LiHe₂⁶⁺ as a nearly isosceles triangle: a lower bound from the local energy, built term by term

An electron moves around these fixed nuclei, with positions (x, y, z) in bohr:
  1: charge 3 at (−0.6, 0, 0)
  2: charge 2 at (0.5, −0.1, 0)
  3: charge 2 at (1.6, 0.1, 0)
E is the ground-state energy. In atomic units, without the constant repulsion between the nuclei, H = −∇²/2 + V, where V is the sum over the nuclei of −(charge)/(distance from the nucleus). Write Δ for ∇².
A variational calculation with many Gaussians gives E ≈ −7.451 (computed). The task is to prove a lower bound without a basis set.

Terms that are alike share a coefficient, and are written as sums:
  Σ is over all the nuclei
  Σ_A is over nucleus 1
  Σ_B is over nucleus 2
  Σ_C is over nucleus 3
  Σ_K is over the pair (1, 2), 1.1 apart
  Σ_L is over the pair (2, 3), 1.1 apart
  Σ_M is over the pair (1, 3), 2.2 apart
Inside a sum, a is the electron's distance from the first nucleus and b from the second. So |∇a| = 1 and Δa = 2/a, and c = ∇a·∇b is the cosine of the angle between the directions to the two nuclei. Also r² = x² + y² + z².

The local energy of φ = exp(−S) is
  W = Hφ/φ = V + ΔS/2 − |∇S|²/2.
For any state ψ, integration by parts gives ⟨ψ|H − W|ψ⟩ = ∫|∇ψ − ψ∇φ/φ|²/2 ≥ 0, so E ≥ inf W (Barta's inequality). Here S must be finite inside the region. It may have cusps, but no kink across a surface, which would add a delta function to W. W is concave in the coefficients of S, so optimizing them is a convex problem with one constraint for each configuration, and only a few constraints are active. Adding a multiple of f to S changes W at the rate Δf/2 − ∇S·∇f. It can raise the best bound by at most its coefficient times the sum of these rates, weighted by the active constraints' Lagrange multipliers. Limits are for ε → 0⁺. Where W diverges, the constraint is that its leading coefficient is not negative, and the rates are those of that coefficient. The rates use the printed coefficients. Multipliers and optimized values are only computed. The multipliers add up to 1, apart from those where W diverges, and negligible ones are left out. “Proved” means that W ≥ the bound was verified for all configurations by interval arithmetic on boxes, with 1/r as a coordinate far away, and with each pole bounded through its coefficient. Proved bounds are rounded down, and the gaps and their percentages come from the bounds and E as printed.

Start with S = α Σ_A(a) + β Σ_B(a) + γ Σ_C(a), a product of orbitals on all the nuclei. W's poles at the nuclei must not be negative, so α ≥ 3, β ≥ 2 and γ ≥ 2. But far away all the ∇a are parallel, so |∇S|² tends to at least 49, and the best bound is only −49/2. S needs each cusp only near its own nucleus.

Each new term comes from a scan of simple ones, with additive constants sized from the variational calculation. Every candidate in turn is added, with all the coefficients roughly optimized, and one is picked by how close its bound comes to the computed E, with a penalty for a long formula. The other candidates shown are sampled afterwards, favouring those that gain, but leaving out any that beat it or nearly tie. Pairs of the candidates shown are tried too, though some may be skipped. A pair is kept only if it looks clearly better than those tried that include the term picked and have no tiny coefficient. The search also tries dropping a term that it added earlier, or changing any additive constant in it. These tries are reported only when they are adopted.

Round 1. About 340 candidates are tried for a term δf, including these:
  f = ln(Σ_A(exp(−4a)) + 1.5 Σ_B(exp(−4a)) + Σ_C(exp(−4a))).
  f = ln(2 Σ_A(exp(−1.5a)) + Σ_B(exp(−1.5a)) + Σ_C(exp(−1.5a))).
  f = Σ_M(ln(0.2 + ab)), Δf = Σ_M(2a/(b(0.2 + ab)) + 2b/(a(0.2 + ab)) + 2c/(0.2 + ab) − a²/(0.2 + ab)² − b²/(0.2 + ab)² − 2abc/(0.2 + ab)²).
  f = (x³ − 3xy²)/(0.5 + r²)², Δf = −36x³/(0.5 + r²)³ + 108xy²/(0.5 + r²)³ + 24r²x³/(0.5 + r²)⁴ − 72r²xy²/(0.5 + r²)⁴.
  f = Σ_M(ln(0.5 + ab)), Δf = Σ_M(2a/(b(0.5 + ab)) + 2b/(a(0.5 + ab)) + 2c/(0.5 + ab) − a²/(0.5 + ab)² − b²/(0.5 + ab)² − 2abc/(0.5 + ab)²).
With all the coefficients optimized again:
  f | best δ | bound
  ln(Σ_A(exp(−4a)) + 1.5 Σ_B(exp(−4a)) + Σ_C(exp(−4a))) | −0.48 | −8.38
  ln(2 Σ_A(exp(−1.5a)) + Σ_B(exp(−1.5a)) + Σ_C(exp(−1.5a))) | −2.2 | −7.70
  Σ_M(ln(0.2 + ab)) | 1.1 | −14.83
  (x³ − 3xy²)/(0.5 + r²)² | no gain (meaning under about 1% of what is left to gain)
  Σ_M(ln(0.5 + ab)) | 1.7 | −11.94
Keep ln(2 Σ_A(exp(−1.5a)) + Σ_B(exp(−1.5a)) + Σ_C(exp(−1.5a))), so that S = α Σ_A(a) + β Σ_B(a) + γ Σ_C(a) + δ ln(2 Σ_A(exp(−1.5a)) + Σ_B(exp(−1.5a)) + Σ_C(exp(−1.5a))).
With δ = −2.17, γ = 0.01, β = 0 and α = 0.14, E ≥ −7.71 is proved, which leaves a gap of 0.26 to the computed E.
At the optimum, the active constraints are:
  (1) (−0.573, 0.048, 0.318), 0.32 from nucleus 1: multiplier 0.85
  (2) (0.56, −0.35, 0), 0.26 from nucleus 2: multiplier 0.15

Round 2. About 330 candidates are tried for a term ηf, including these:
  f = Σ_M((a − b)⁴), Δf = Σ_M(8(a − b)³/a − 8(a − b)³/b + 24(1 − c)(a − b)²).
  f = Σ_B(ln(1 + a)), Δf = Σ_B(2/(a(1 + a)) − 1/(1 + a)²).
  f = ln(Σ(1/(2 + a))), for which, with m for the sum, ∇m = Σ((−1/(2 + a)²)∇a), Δm = Σ(2/(2 + a)³ − 2/(a(2 + a)²)) and Δf = Δm/m − |∇m|²/m².
  f = ln(Σ(1/(0.2 + a))), for which, with m for the sum, ∇m = Σ((−1/(0.2 + a)²)∇a), Δm = Σ(2/(0.2 + a)³ − 2/(a(0.2 + a)²)) and Δf = Δm/m − |∇m|²/m².
  f = Σ_M(a/(0.5 + b)), Δf = Σ_M(2/(a(0.5 + b)) − 2a/(b(0.5 + b)²) − 2c/(0.5 + b)² + 2a/(0.5 + b)³).
  f = Σ_K(ln(a² + b²)), Δf = Σ_K(12/(a² + b²) − 4a²/(a² + b²)² − 4b²/(a² + b²)² − 8abc/(a² + b²)²).
With all the coefficients optimized again:
  f | rates at (1), (2) | weighted sum | best η | bound
  Σ_M((a − b)⁴) | 32, 0.13 | 27 | 0.0018 | −7.668
  Σ_B(ln(1 + a)) | −0.23, 0.81 | −0.074 | −0.22 | −7.693
  ln(Σ(1/(2 + a))) | 0.11, −0.16 | 0.070 | 1.5 | −7.613
  ln(Σ(1/(0.2 + a))) | 1.6, 0.21 | 1.4 | 0.025 | −7.672
  Σ_M(a/(0.5 + b)) | 0.056, −0.28 | 0.0056 | no gain
  Σ_K(ln(a² + b²)) | −0.52, −0.98 | −0.59 | −0.086 | −7.652
Keep ln(Σ(1/(2 + a))), so that S = α Σ_A(a) + β Σ_B(a) + γ Σ_C(a) + δ ln(2 Σ_A(exp(−1.5a)) + Σ_B(exp(−1.5a)) + Σ_C(exp(−1.5a))) + η ln(Σ(1/(2 + a))).
With η = 1.47, δ = −2.37, γ = 0.09, β = 0.1 and α = 0.156, E ≥ −7.618 is proved, which leaves a gap of 0.17.
At the optimum, the active constraints are:
  (1) (−0.527, 0.126, 0.326), 0.36 from nucleus 1: multiplier 0.78
  (2) (0.55, −0.37, 0), 0.27 from nucleus 2: multiplier 0.18
  (3) (−1/ε, 0, 0), far away: multiplier 0.03
  (4) (−0.63, 0, 0), 0.030 from nucleus 1: multiplier 0.01

Round 3. About 330 candidates are tried for a term ζf, including these:
  f = ln(5 Σ_A(exp(−4a)) + Σ_B(exp(−4a)) + Σ_C(exp(−4a))).
  f = Σ_L(b/(0.5 + a)), Δf = Σ_L(2/(b(0.5 + a)) − 2b/(a(0.5 + a)²) − 2c/(0.5 + a)² + 2b/(0.5 + a)³).
  f = Σ_L(b/(1 + a)), Δf = Σ_L(2/(b(1 + a)) − 2b/(a(1 + a)²) − 2c/(1 + a)² + 2b/(1 + a)³).
  f = x²y²/(0.05 + r²)³, Δf = 2x²/(0.05 + r²)³ + 2y²/(0.05 + r²)³ − 66x²y²/(0.05 + r²)⁴ + 48r²x²y²/(0.05 + r²)⁵.
With all the coefficients optimized again:
  f | rates at (1), (2), (3), (4) | weighted sum | best ζ | bound
  ln(5 Σ_A(exp(−4a)) + Σ_B(exp(−4a)) + Σ_C(exp(−4a))) | 0.60, −2.8, 16, −120 | −0.76 | −0.062 | −7.568
  Σ_L(b/(0.5 + a)) | 0.27, 0.70, 0, 0.42 | 0.34 | 0.012 | −7.610
  Σ_L(b/(1 + a)) | 0.094, 0.11, 0, −0.14 | 0.092 | 0.061 | −7.610
  x²y²/(0.05 + r²)³ | 1.8, −4.3, 0, 4.4 | 0.67 | no gain
Keep ln(5 Σ_A(exp(−4a)) + Σ_B(exp(−4a)) + Σ_C(exp(−4a))), so that S = α Σ_A(a) + β Σ_B(a) + γ Σ_C(a) + δ ln(2 Σ_A(exp(−1.5a)) + Σ_B(exp(−1.5a)) + Σ_C(exp(−1.5a))) + η ln(Σ(1/(2 + a))) + ζ ln(5 Σ_A(exp(−4a)) + Σ_B(exp(−4a)) + Σ_C(exp(−4a))).
With ζ = −0.06, η = 1.5, δ = −2.16, γ = 0.1, β = 0.1 and α = 0.21, E ≥ −7.573 is proved, which leaves a gap of 0.12.

Round 4. About 320 candidates are tried for a term κf, including these:
  f = y/(0.5 + r²), Δf = 8r²y/(0.5 + r²)³ − 10y/(0.5 + r²)².
  f = Σ_K(ln(a² + b²)).
  f = Σ_K(1/(0.2 + ab)), Δf = Σ_K(−2a/(b(0.2 + ab)²) − 2b/(a(0.2 + ab)²) − 2c/(0.2 + ab)² + 2a²/(0.2 + ab)³ + 2b²/(0.2 + ab)³ + 4abc/(0.2 + ab)³).
  f = √(0.05 + r²), Δf = 3/√(0.05 + r²) − r²/((0.05 + r²)√(0.05 + r²)).
  f = 1/Σ(1/(1 + a)), for which, with m for the sum, ∇m = Σ((−1/(1 + a)²)∇a), Δm = Σ(2/(1 + a)³ − 2/(a(1 + a)²)) and Δf = 2|∇m|²/m³ − Δm/m².
  f = Σ_L((a − b)³), Δf = Σ_L(−6a²/b + 30a + 6b²/a − 30b − 12ac + 12bc).
  f = Σ_K(ln(a + b)), Δf = Σ_K(2/(a(a + b)) + 2/(b(a + b)) − 2(1 + c)/(a + b)²).
With all the coefficients optimized again:
  f | best κ | bound
  y/(0.5 + r²) | 0.0044 | −7.561
  Σ_K(ln(a² + b²)) | −0.045 | −7.541
  Σ_K(1/(0.2 + ab)) | −0.00057 | −7.567
  √(0.05 + r²) | −0.043 | −7.551
  1/Σ(1/(1 + a)) | 0.33 | −7.562
  Σ_L((a − b)³) | −0.026 | −7.543
  Σ_K(ln(a + b)) | −0.13 | −7.537
Keep Σ_K(ln(a + b)), so that S = α Σ_A(a) + β Σ_B(a) + γ Σ_C(a) + δ ln(2 Σ_A(exp(−1.5a)) + Σ_B(exp(−1.5a)) + Σ_C(exp(−1.5a))) + η ln(Σ(1/(2 + a))) + ζ ln(5 Σ_A(exp(−4a)) + Σ_B(exp(−4a)) + Σ_C(exp(−4a))) + κ Σ_K(ln(a + b)).
With κ = −0.13, ζ = −0.075, η = 0.6, δ = −1.94, γ = 0.09, β = 0.124 and α = 0.35, E ≥ −7.54 is proved, which leaves a gap of 0.089.
At the optimum, the active constraints are:
  (1) (0.3, −0.7, 0), 0.63 from nucleus 2: multiplier 0.48
  (2) (−0.68, −0.52, 0), 0.53 from nucleus 1: multiplier 0.21
  (3) (0.54, −0.39, 0), 0.29 from nucleus 2: multiplier 0.19
  (4) (−0.48, −0.05, 0), 0.13 from nucleus 1: multiplier 0.12
  (5) (ε − 0.6, 0, 0), on nucleus 1: εW → α − 1.35δ − 0.236η − 3.99ζ + 0.905κ − 3 (to three digits), multiplier 0.33

Round 5. About 320 candidates are tried for a term νf, including these:
  f = x²/(0.5 + r²)², Δf = 2/(0.5 + r²)² − 28x²/(0.5 + r²)³ + 24r²x²/(0.5 + r²)⁴.
  f = Σ_L(a/(a + b)), Δf = Σ_L(2/(a(a + b)) − 2(2 + c)/(a + b)² − 2a/(b(a + b)²) + 4a(1 + c)/(a + b)³).
  f = Σ_K(ln(0.5 + (a − b)²)), Δf = Σ_K(4(a − b)/(a(0.5 + (a − b)²)) − 4(a − b)/(b(0.5 + (a − b)²)) + 4(1 − c)/(0.5 + (a − b)²) + 8(a − b)²(c − 1)/(0.5 + (a − b)²)²).
  f = z²/√(0.05 + r²), Δf = −7z²/((0.05 + r²)√(0.05 + r²)) + 3r²z²/((0.05 + r²)²√(0.05 + r²)) + 2/√(0.05 + r²).
  f = ln(Σ_A(exp(−3a)) + Σ_B(exp(−3a)) + 0.03 Σ_C(exp(−3a))).
  f = x²/(0.2 + r²)², Δf = 2/(0.2 + r²)² − 28x²/(0.2 + r²)³ + 24r²x²/(0.2 + r²)⁴.
One more from the sample is left out, because its weighted sum of rates is unreliable.
With all the coefficients optimized again:
  f | rates at (1), (2), (3), (4), (5) | weighted sum | best ν | bound
  x²/(0.5 + r²)² | 0.64, 0.31, −0.88, −2.5, 0 | −0.095 | no gain
  Σ_L(a/(a + b)) | −0.35, −0.12, 0.081, 0.39, 0 | −0.13 | −0.070 | −7.531
  Σ_K(ln(0.5 + (a − b)²)) | 0.11, 0.16, −2.5, −3.1, −1.3 | −1.2 | −0.025 | −7.517
  z²/√(0.05 + r²) | 1.3, 1.1, 1.4, 1.9, 0 | 1.3 | 0.0026 | −7.534
  ln(Σ_A(exp(−3a)) + Σ_B(exp(−3a)) + 0.03 Σ_C(exp(−3a))) | 3.2, 4.1, −2.3, −14, −2.9 | −0.68 | −0.089 | −7.513
  x²/(0.2 + r²)² | 1.7, 2.1, −0.031, −16, 0 | −0.67 | no gain
Keep ln(Σ_A(exp(−3a)) + Σ_B(exp(−3a)) + 0.03 Σ_C(exp(−3a))), so that S = α Σ_A(a) + β Σ_B(a) + γ Σ_C(a) + δ ln(2 Σ_A(exp(−1.5a)) + Σ_B(exp(−1.5a)) + Σ_C(exp(−1.5a))) + η ln(Σ(1/(2 + a))) + ζ ln(5 Σ_A(exp(−4a)) + Σ_B(exp(−4a)) + Σ_C(exp(−4a))) + κ Σ_K(ln(a + b)) + ν ln(Σ_A(exp(−3a)) + Σ_B(exp(−3a)) + 0.03 Σ_C(exp(−3a))).
With ν = −0.09, κ = −0.14, ζ = −0.086, η = 0.2, δ = −1.524, γ = 0.064, β = 0.154 and α = 0.518, E ≥ −7.514 is proved, which leaves a gap of 0.063.

In all, S = 0.518 Σ_A(a) + 0.154 Σ_B(a) + 0.064 Σ_C(a) − 1.524 ln(2 Σ_A(exp(−1.5a)) + Σ_B(exp(−1.5a)) + Σ_C(exp(−1.5a))) + 0.2 ln(Σ(1/(2 + a))) − 0.086 ln(5 Σ_A(exp(−4a)) + Σ_B(exp(−4a)) + Σ_C(exp(−4a))) − 0.14 Σ_K(ln(a + b)) − 0.09 ln(Σ_A(exp(−3a)) + Σ_B(exp(−3a)) + 0.03 Σ_C(exp(−3a)))
gives E ≥ −7.514. The gap is 0.85% of the binding energy, −E.